Testing a 2-RDM bound against second-order perturbation theory: 6 electrons in 6 orbitals of the anion B=C([CH2-])C

The anion C₃H₆B⁻ (SMILES B=C([CH2-])C, with its heavy atoms numbered from the left). Bond lengths in Å: B–C2 1.49; C2–C3 1.38. We keep 6 electrons in 6 delocalized RHF/cc-pVDZ orbitals, named by their main parts, and freeze the other 24. Filled in the mean field: 1 = σ(B–C2), 2 = π(C2–C3) − sp(B), 3 = π(C2–C3) + sp(B). Empty: 4 = p(B), 5 = π*(B–C2–C3), 6 = σ*(B–C2).

H = Σ h_pq E_pq + ½ Σ (pq|rs)(E_pq E_rs − δ_qr E_ps), where E_pq = a_p†a_q + b_p†b_q, and a and b annihilate up and down electrons. Our bounds are for this finite model, defined by these rounded integrals, with h_pq = h_qp, (pq|rs) = (qp|rs) = (rs|pq) and all others zero. Repulsion integrals under 15 were replaced by their mean field. All energies are in millihartree.
h11 = −2529, h22 = −1768, h33 = −1487, h44 = −1577, h55 = −1591, h66 = −1452, h12 = −25, h13 = 53, h15 = −59, h16 = 105, h23 = 65, h25 = 243, h26 = 29, h35 = 13, h36 = −102
(11|11) = 678, (11|22) = 373, (11|33) = 333, (11|44) = 418, (11|55) = 442, (11|66) = 593, (22|22) = 383, (22|33) = 286, (22|44) = 262, (22|55) = 405, (22|66) = 353, (33|33) = 341, (33|44) = 344, (33|55) = 301, (33|66) = 337, (44|44) = 492, (44|55) = 290, (44|66) = 427, (55|55) = 471, (55|66) = 424, (66|66) = 568
(12|12) = 28, (13|13) = 23, (14|14) = 30, (15|15) = 27, (16|16) = 121, (23|23) = 75, (25|25) = 98, (34|34) = 32, (35|35) = 60, (36|36) = 21, (46|46) = 34, (56|56) = 27
(11|12) = 25, (11|13) = −30, (11|15) = 25, (11|16) = −52, (11|23) = −49, (11|25) = −99, (11|26) = −15, (11|35) = −19, (11|36) = 44, (22|13) = −20, (22|16) = −51, (22|23) = 45, (22|25) = −31, (22|35) = 43, (22|36) = 19, (33|13) = 17, (33|16) = 24, (33|23) = −32, (33|25) = 15, (33|35) = −33, (44|13) = 15, (44|16) = 66, (44|23) = −76, (44|35) = −65, (55|13) = −24, (55|16) = −81, (55|23) = 28, (55|25) = −73, (55|35) = 34, (55|36) = 27, (66|12) = 19, (66|13) = −21, (66|15) = 20, (66|16) = −37, (66|23) = −52, (66|25) = −86, (66|35) = −32, (66|36) = 31
(12|13) = −19, (12|15) = −17, (12|25) = −16, (12|56) = 21, (13|16) = 25, (13|25) = 15, (13|35) = −18, (14|34) = 19, (14|46) = 30, (15|56) = −20, (16|23) = −26, (16|25) = 53, (16|35) = −30, (16|36) = −16, (23|25) = 28, (23|35) = 61, (25|36) = −16, (34|46) = 15

To see why a bound on the energy E of the lowest singlet is loose, we weaken the correlation. Let F = Σ ε_p n_p, where ε is the diagonal of the Fock matrix, and replace H by F + λ(H − F). Does the bound get the energy right to second order in λ, and which conditions make it do so? The variational 2-RDM (two-electron reduced density matrix) lower bound, or bootstrap, is a semidefinite program. Its unknowns are the one- and two-body moments (expectation values), and it minimizes ⟨H⟩ under conditions that the true state meets. The moments that it finds, the minimizer, need not be those of any state. They can be taken real, and averaged over spin rotations and the changes of orbitals' signs that leave H unchanged. We start with the sum rules ⟨N⟩ = 6, ⟨E_pq N⟩ = 6⟨E_pq⟩ and ⟨S²⟩ = 0, and with ⟨O†O⟩ ≥ 0 for every O that removes two electrons (the P condition), adds two (Q) or moves one (G). At each step we try further conditions, shortlist them by their results, and from that list keep the cheapest that gains at least three quarters as much as the best, as λ → 0 when we aim at weak coupling and otherwise at λ = 1. But if we aim at weak coupling and some get the second order right, we keep the cheapest of those.

For orbital 1, say, α1 = a1†a1, β1 = b1†b1, α1′ = 1 − α1, n1 = E11, m1 = 2 − n1, S1 is its spin, and z1, s1 and d1 project on zero, single and double occupation. A configuration lists the number of electrons in each orbital. The upper bound comes from a trial state, here the lowest singlet eigenvector, at −6486.706. Its main configurations, with their weights rounded down, are 222000 96.0%, 202020 1.0%, 220200 0.94%, 220020 0.52%, 112011 0.34%, 022002 0.28%. Numbers are computed in floating point unless they are called proved. Proved bounds are rounded outwards. Unproved energies and gains can be off by 1 in their last digit, as we round them so that they add up. Working uses the printed numbers, an expectation value given without working uses the unrounded moments, and a 0 may be a small number rounded.

The ε_p = h_pp + Σ_i [2(pp|ii) − (pi|pi)], summed over filled i, are −490, −170, −6, 409, 520 and 972. The mean-field determinant has ⟨H⟩ = −6450.
Second-order perturbation theory lowers the energy by λ² times the sum over excitations of a squared matrix element divided by the rise in F. That is 98²/1380 ≈ 6.96 for 22→55, 4·53²/2152 ≈ 5.22 for 12→56, 121²/2924 ≈ 5.01 for 11→66, 60²/1052 ≈ 3.42 for 33→55, 4·30²/1988 ≈ 1.81 for 13→56, 32²/830 ≈ 1.23 for 33→44, 4·16²/1668 ≈ 0.61 for 23→56, 2·19²/1314 ≈ 0.55 for 13→44 and 1.30 for the rest, which add up to 26.11.

At λ = 1, ½ and ¼, the lowest singlet's energy less the determinant's, divided by λ², is −36.706, −30.045 and −27.872. The gaps that P, Q and G leave, divided by λ², are 6.538, 2.598 and 1.924. Their limit as λ → 0 comes from another semidefinite program, for the first- and second-order changes in the moments, and is 1.666. It isn't zero, so P, Q and G get even the second-order energy wrong.

Step 1. We aim at weak coupling, and look at λ = ¼, with the lowest eigenvector there as the trial state. We show a few of the moments, rounded, in units of 10⁻⁶. We mostly pick ones that differ a lot from the trial state's, or that a test below depends on.
moment | meaning | trial state | minimizer
d4 | p(B) doubly occupied | 180 | 254
z1 | σ(B–C2) empty | 153 | 206
m2n4 | holes in orbital 2 times electrons in p(B) | 1 | 615
n4n5 | electrons in p(B) times electrons in π*(B–C2–C3) | 0 | 678
S1·S6 | spin correlation of σ(B–C2) and σ*(B–C2) | −171 | −164
S4·S5 | spin correlation of p(B) and π*(B–C2–C3) | 0 | 39
E61² | a pair from σ(B–C2) to σ*(B–C2) | −22022 | −23726
Against the trial state, the minimizer changes the terms of H that move no electrons by +0.126. Among the others, it saves most on moving a pair from σ(B–C2) to σ*(B–C2) (−0.052), then two electrons from σ(B–C2) and orbital 3 to p(B) (−0.048), then two electrons from σ(B–C2) and orbital 3 to π*(B–C2–C3) and σ*(B–C2) (−0.041).
With K = n4 + n5 + n6 electrons excited, ⟨K(K − 1)⟩/⟨K⟩ would be 1 for double excitations alone. It is 1.00 in the trial state and 2.05 in the minimizer, whose excitations come in larger bunches.

To leading order, a double excitation's probability is the square of its amplitude, the moment that moves two electrons from given filled to given empty spin orbitals. So the sum of those squares, divided by half the number of excited electrons, should be at most 1 to that order. It is 0.997 in the trial state and 1.070 in the minimizer, which gets more amplitude than it pays for in excited electrons.

To find the numbered tests, we scan thousands of simple inequalities at the minimizer, and pick a few that it breaks, favouring short ones with a large estimated gain.

(1) An odd number of electrons in σ*(B–C2) leaves a net spin. With Y = n6 − 1 and T = 2 S1 + S6, Y + 2Tz is odd, so its square is at least 1, and averaging over rotations gives 3Y² + 4T² ≥ 3.
⟨Y²⟩ = ⟨1 − n6 + 2 d6⟩ = 1000000 − 591 + 2(163) = 999735
⟨T²⟩ = ⟨3 s1 + ¾ s6 + 4 S1·S6⟩ = 3(188) + ¾(264) + 4(−164) = 106
⟨3Y² + 4T² − 3⟩ = 3(999735) + 4(106) − 3000000 = −371, which is impossible. The trial state gives 487.

(2) W = S3·S4 − 3 S4·S5 vanishes unless p(B) has an unpaired electron. If only orbital 3 has one too, W ≥ −¾, and if only 5 has, W ≥ −¾. If both have, W is −½ in the quartet and ½ ± ½√13 in the doublets. So, rounding down, W ≥ −(11/8) s4.
⟨(11/8) s4 + S3·S4 − 3 S4·S5⟩ = (11/8)(29) + (−11) − 3(39) ≈ −88, which is impossible. The trial state gives 0.

Erdahl's T1 condition is ⟨O†O + OO†⟩ ≥ 0 for any sum O of products of three annihilators. The three-body terms cancel. T2 is like T1, but for products of a creator followed by two annihilators. T2′ extends T2 by letting each of its two squares add its own single annihilators, on any of the same orbitals, to O. Braces limit O to some orbitals. Three sets in braces give the orbitals for each of O's three factors. Doublet or quartet limits O to that spin. We can ask that a few orbitals have a positive reduced density matrix, with only the electron numbers and spins that the other orbitals can complete. Its higher moments are new unknowns, shared with any other condition on those orbitals.
A condition's cost is its number of Lagrange multipliers: one for an equation or inequality, and r(r + 1)/2 for each spin block with r rows, which makes 2034 for P, Q and G.
Several candidates are chosen in advance, with each factor on all the filled or all the empty orbitals. They include two blocks of T2′ that we already expect, together, to get the second order right. To search for good orbitals for another condition, we estimate the gains of many choices at the λ that we look at, solve with up to three of the most promising, and list the best at that λ. Other candidates may just take the orbitals of a numbered test. In all we solve with 17 conditions, and list 12.
condition | cost | gap/λ² at 1 | at ½ | at ¼ | as λ → 0
(1) for every choice of orbitals | 30 | 6.531 | 2.489 | 1.808 | 1.573
density matrix of {3,4,5} | 105 | 5.810 | 2.403 | 1.845 | 1.635
quartet T1 | 210 | 5.798 | 2.290 | 1.752 | 1.535
T1 on {1,2,3}{4,5,6}{4,5,6} | 423 | 5.479 | 1.852 | 1.279 | 1.094
T2 on {1,2,3}†{4,5,6}{4,5,6} | 423 | 6.538 | 2.598 | 1.924 | 1.666
T2 on {1,3,6} | 423 | 5.775 | 2.143 | 1.620 | 1.449
T2′ on {1,2,3}†{1,3}{5,6} | 673 | 5.537 | 1.701 | 1.151 | 0.980
T2′ on {1,2,3}†{4,5,6}{4,5,6} | 825 | 5.702 | 1.466 | 0.669 | 0.298
T2′ on {4,5,6}†{1,2,3}{1,2,3} | 825 | 5.827 | 1.773 | 1.081 | 0.734
T1 on {1,2,3,5,6} | 875 | 2.251 | 1.081 | 0.886 | 0.778
T2′ on {1,2,3}†{4,5,6}{4,5,6} plus T2′ on {4,5,6}†{1,2,3}{1,2,3} | 1650 | 5.058 | 1.031 | 0.393 | 0.000
T2 on {1,2,3}†{1,2,3}{4,5,6} | 1863 | 5.362 | 1.585 | 0.995 | 0.734
The cheapest that gets the second order right, to these digits, is T2′ on {1,2,3}†{4,5,6}{4,5,6} plus T2′ on {4,5,6}†{1,2,3}{1,2,3}. We keep T2′ on {1,2,3}†{4,5,6}{4,5,6} plus T2′ on {4,5,6}†{1,2,3}{1,2,3}.

Step 2. We aim at full strength, and look at λ = 1. The unit is now 10⁻⁴.
moment | meaning | trial state | minimizer
m1n4 | holes in σ(B–C2) times electrons in p(B) | 56 | 256
m2n4 | holes in orbital 2 times electrons in p(B) | 22 | 418
n4n5 | electrons in p(B) times electrons in π*(B–C2–C3) | 10 | 567
E42² | a pair from orbital 2 to p(B) | 49 | 568
E53² | a pair from orbital 3 to π*(B–C2–C3) | −1431 | −1810
Against the trial state, the minimizer changes the terms of H that move no electrons by +9.23. Among the others, it saves most on moving a pair from orbital 3 to π*(B–C2–C3) (−2.28), then a pair from σ(B–C2) to σ*(B–C2) (−1.75), then a pair from orbital 3 to p(B) (−1.61).
⟨K(K − 1)⟩/⟨K⟩ is 2.15, against 1.03 in the trial state.

(3) This tests the amplitude for moving a pair from orbital 2 to π*(B–C2–C3) with the T2 operators u = b4†a2a5, v = b5†a2a4 and w = b2†a4a5, writing (u,v) for ⟨u†v + vu†⟩.
(u,u) = ⟨α2β4′α5 + α2′β4α5′⟩ = ⟨½ n5 + ¼ m2n4 − ¼ m2n5 − ¼ n4n5 + ⅓ S2·S4 + ⅓ S2·S5 + ⅓ S4·S5⟩ = ½(511) + ¼(418) − ¼(681) − ¼(567) + ⅓(−23) + ⅓(−28) + ⅓(−18) = 25
(v,v) = ⟨α2α4β5′ + α2′α4′β5⟩ = ⟨½ n4 − ¼ m2n4 + ¼ m2n5 − ¼ n4n5 + ⅓ S2·S4 + ⅓ S2·S5 + ⅓ S4·S5⟩ = ½(466) − ¼(418) + ¼(681) − ¼(567) + ⅓(−23) + ⅓(−28) + ⅓(−18) = 134
(w,w) = ⟨β2′α4α5 + β2α4′α5′⟩ = ⟨1 − ½ m2 − ½ n4 − ½ n5 + ¼ m2n4 + ¼ m2n5 + ¼ n4n5 + ⅓ S2·S4 + ⅓ S2·S5 + ⅓ S4·S5⟩ = 10000 − ½(366) − ½(466) − ½(511) + ¼(418) + ¼(681) + ¼(567) + ⅓(−23) + ⅓(−28) + ⅓(−18) = 9722
(u,v) = ⟨−a5†b5†b4a4⟩ = ⟨−½ E54²⟩ = −½(164) = −82
(u,w) = ⟨−a4†b4†b2a2⟩ = ⟨−½ E42²⟩ = −½(568) = −284
(v,w) = ⟨a5†b5†b2a2⟩ = ⟨½ E52²⟩ = ½(−2185) = −1092.5
For O = 7u + 7v + w, (O,O) = 49(25) + 49(134) + 9722 + 98(−82) + 14(−284) + 14(−1092.5) = −9794, which is impossible. The trial state gives 3135.

(4) An odd number of electrons in σ(B–C2), p(B) and σ*(B–C2) leaves a net spin. With Y = m1 − n4 − n6 + 1 and T = S1 − S4 + S6, Y + 2Tz is odd, so 3Y² + 4T² ≥ 3.
⟨Y²⟩ = ⟨1 + 3 m1 − n4 − n6 + 2 z1 + 2 d4 + 2 d6 − 2 m1n4 − 2 m1n6 + 2 n4n6⟩ = 10000 + 3(184) − 466 − 155 + 2(61) + 2(201) + 2(46) − 2(256) − 2(249) + 2(81) = 9699
⟨T²⟩ = ⟨¾ s1 + ¾ s4 + ¾ s6 − 2 S1·S4 + 2 S1·S6 − 2 S4·S6⟩ = ¾(61) + ¾(64) + ¾(63) − 2(4) + 2(−38) − 2(6) = 45
⟨3Y² + 4T² − 3⟩ = 3(9699) + 4(45) − 30000 = −723, which is impossible. The trial state gives 59.

We solve with 11 conditions, and list 6.
condition | cost | gap/λ² at 1 | at ½ | at ¼ | as λ → 0
(4) alone | 1 | 4.724 | 0.964 | 0.376 | 0.000
(3) for every choice of orbitals | 120 | 4.502 | 1.031 | 0.393 | 0.000
T1 on {1,2,3}{1,2,3}{4,5,6} | 423 | 4.338 | 0.789 | 0.303 | 0.000
T1 on {1,2,3,5,6} | 875 | 1.881 | 0.462 | 0.192 | 0.000
quartet T2 on {2,3,5}†{1,3,4,5,6}{2,3,4,5,6} | 1035 | 2.330 | 0.555 | 0.227 | 0.000
T2′ on {2,3,5}†{2,4,5}{3,4,5} | 1446 | 3.149 | 0.821 | 0.330 | 0.000
We keep T1 on {1,2,3,5,6}.

Step 3. We aim at full strength, and look at λ = 1.
moment | meaning | trial state | minimizer
d4 | p(B) doubly occupied | 124 | 157
d5 | π*(B–C2–C3) doubly occupied | 171 | 193
n4 | electrons in p(B) | 248 | 332
n4n5 | electrons in p(B) times electrons in π*(B–C2–C3) | 10 | 136
E53² | a pair from orbital 3 to π*(B–C2–C3) | −1431 | −1545
Against the trial state, the minimizer changes the terms of H that move no electrons by +3.92. Among the others, it saves most on moving a pair from orbital 3 to π*(B–C2–C3) (−0.69), then a pair from orbital 3 to p(B) (−0.66), then a pair from σ(B–C2) to σ*(B–C2) (−0.66).
⟨K(K − 1)⟩/⟨K⟩ is 1.47, against 1.03 in the trial state.

(5) This tests the amplitude for moving an electron from orbital 2 to orbital 3 with the T2 operators u = b5†a2a5, v = b2†a2a5 and w = b5†a3a5.
(u,u) = ⟨α2α5β5′ + α2′α5′β5⟩ = ⟨½ n5 − d5 + ⅔ S2·S5⟩ = ½(442) − 193 + ⅔(−35) ≈ 4.7
(v,v) = ⟨α2β2′α5 + α2′β2α5′⟩ = ⟨½ m2 − z2 + ⅔ S2·S5⟩ = ½(317) − 124 + ⅔(−35) ≈ 11.2
(w,w) = ⟨α3α5β5′ + α3′α5′β5⟩ = ⟨½ n5 − d5 + ⅔ S3·S5⟩ = ½(442) − 193 + ⅔(−11) ≈ 20.7
(u,v) = ⟨b5†b2α2′ − b5†b2α5⟩ = ⟨−½ E52n5 + ½ E52m2⟩ = −½(57) + ½(45) = −6
(u,w) = ⟨a3†a2α5 − a3†a2β5⟩ = ⟨−⅙ E32n5 − ⅓ E52E35⟩ = −⅙(−66) − ⅓(−17) ≈ 16.7
(v,w) = ⟨−a2†b5†b2a3⟩ = ⟨⅙ E53m2 − ⅓ E52E23⟩ = ⅙(43) − ⅓(12) ≈ 3.2
For O = 2u + v − w, (O,O) = 4(4.7) + 11.2 + 20.7 + 4(−6) − 4(16.7) − 2(3.2) = −46.5, which is impossible. The trial state gives 7.3.

(6) The spin of p(B) can't pair fully with orbitals 2 and 3 at once. They have spin j ≤ 1, and its product with a spin ½ is at least −(j + 1)/2. So S4·(S2 + S3) ≥ −s4.
⟨s4 + S2·S4 + S3·S4⟩ = −5, which is impossible. The trial state gives 0.

condition | cost | gap/λ² at 1 | at ½ | at ¼ | as λ → 0
density matrix of {2,3,4} | 105 | 1.784 | 0.453 | 0.190 | 0.000
(5) for every choice of orbitals | 120 | 1.798 | 0.454 | 0.189 | 0.000
T1 on {1,2,3}{4,5,6}{4,5,6} | 423 | 1.823 | 0.457 | 0.190 | 0.000
T1 on {1,2,3}{1,2,3}{4,5,6} | 423 | 1.876 | 0.458 | 0.190 | 0.000
density matrices of {1,2,3,5} and {2,3,4,5} | 1720 | 1.022 | 0.194 | 0.070 | 0.000
all of T1 | 2695 | 1.054 | 0.326 | 0.142 | 0.000
We keep the density matrices of {1,2,3,5} and {2,3,4,5}.

Step 4. We aim at full strength, and look at λ = 1.
moment | meaning | trial state | minimizer
n4 | electrons in p(B) | 248 | 293
m1m3 | holes in σ(B–C2) times holes in orbital 3 | 41 | 94
n4n6 | electrons in p(B) times electrons in σ*(B–C2) | 3 | 52
E41² | a pair from σ(B–C2) to p(B) | −434 | −573
E61² | a pair from σ(B–C2) to σ*(B–C2) | −1089 | −1125
Against the trial state, the minimizer changes the terms of H that move no electrons by +2.59. Among the others, it saves most on moving a pair from σ(B–C2) to σ*(B–C2) (−0.44), then a pair from σ(B–C2) to p(B) (−0.42), then an electron from σ(B–C2) to σ*(B–C2) (−0.33).
⟨K(K − 1)⟩/⟨K⟩ is 1.24, against 1.03 in the trial state.

condition | cost | gap/λ² at 1 | at ½ | at ¼ | as λ → 0
T2 on {1,2,3}†{1,2,3}{4,5,6} | 1863 | 1.014 | 0.176 | 0.061 | 0.000
all of T1 | 2695 | 0.782 | 0.137 | 0.041 | 0.000
quartet T2 on {1,2,3,4,5}†{1,3,4,5,6}{2,3,4,5,6} | 2850 | 0.664 | 0.120 | 0.035 | 0.000
T2 on {1,3,4,6}†{1,2,4}{3,4,6} | 2874 | 0.883 | 0.174 | 0.060 | 0.000
We keep quartet T2 on {1,2,3,4,5}†{1,3,4,5,6}{2,3,4,5,6}.

At λ = 1 the gap is now 0.664, and the error in the second-order energy has gone from 1.666 to 0.000. Leaving out each addition in turn would lose 0.024, 0.071, 0.208 and 0.358 at λ = 1. For comparison, P, Q and G would leave 1.154 with all of T1 at a cost of 2695, or 0.103 with all of T2′ at a cost of 30201.

For the conditions that we kept, the Lagrange multipliers write H as a constant plus terms with nonnegative expectation values (a sum-of-squares certificate, too long to print). Rounding them and the trial state, checking in exact arithmetic and rounding the result outwards proves −6487.371 ≤ E ≤ −6486.706.
Evaluating the certificate in the trial state shows where the remaining gap is, rounded so as to add up: 0.028 in P, 0.048 in Q, 0.271 in G, 0.042 in T2′ on {1,2,3}†{4,5,6}{4,5,6} plus T2′ on {4,5,6}†{1,2,3}{1,2,3}, 0.064 in T1 on {1,2,3,5,6}, 0.056 in the density matrices of {1,2,3,5} and {2,3,4,5} and 0.155 in quartet T2 on {1,2,3,4,5}†{1,3,4,5,6}{2,3,4,5,6}.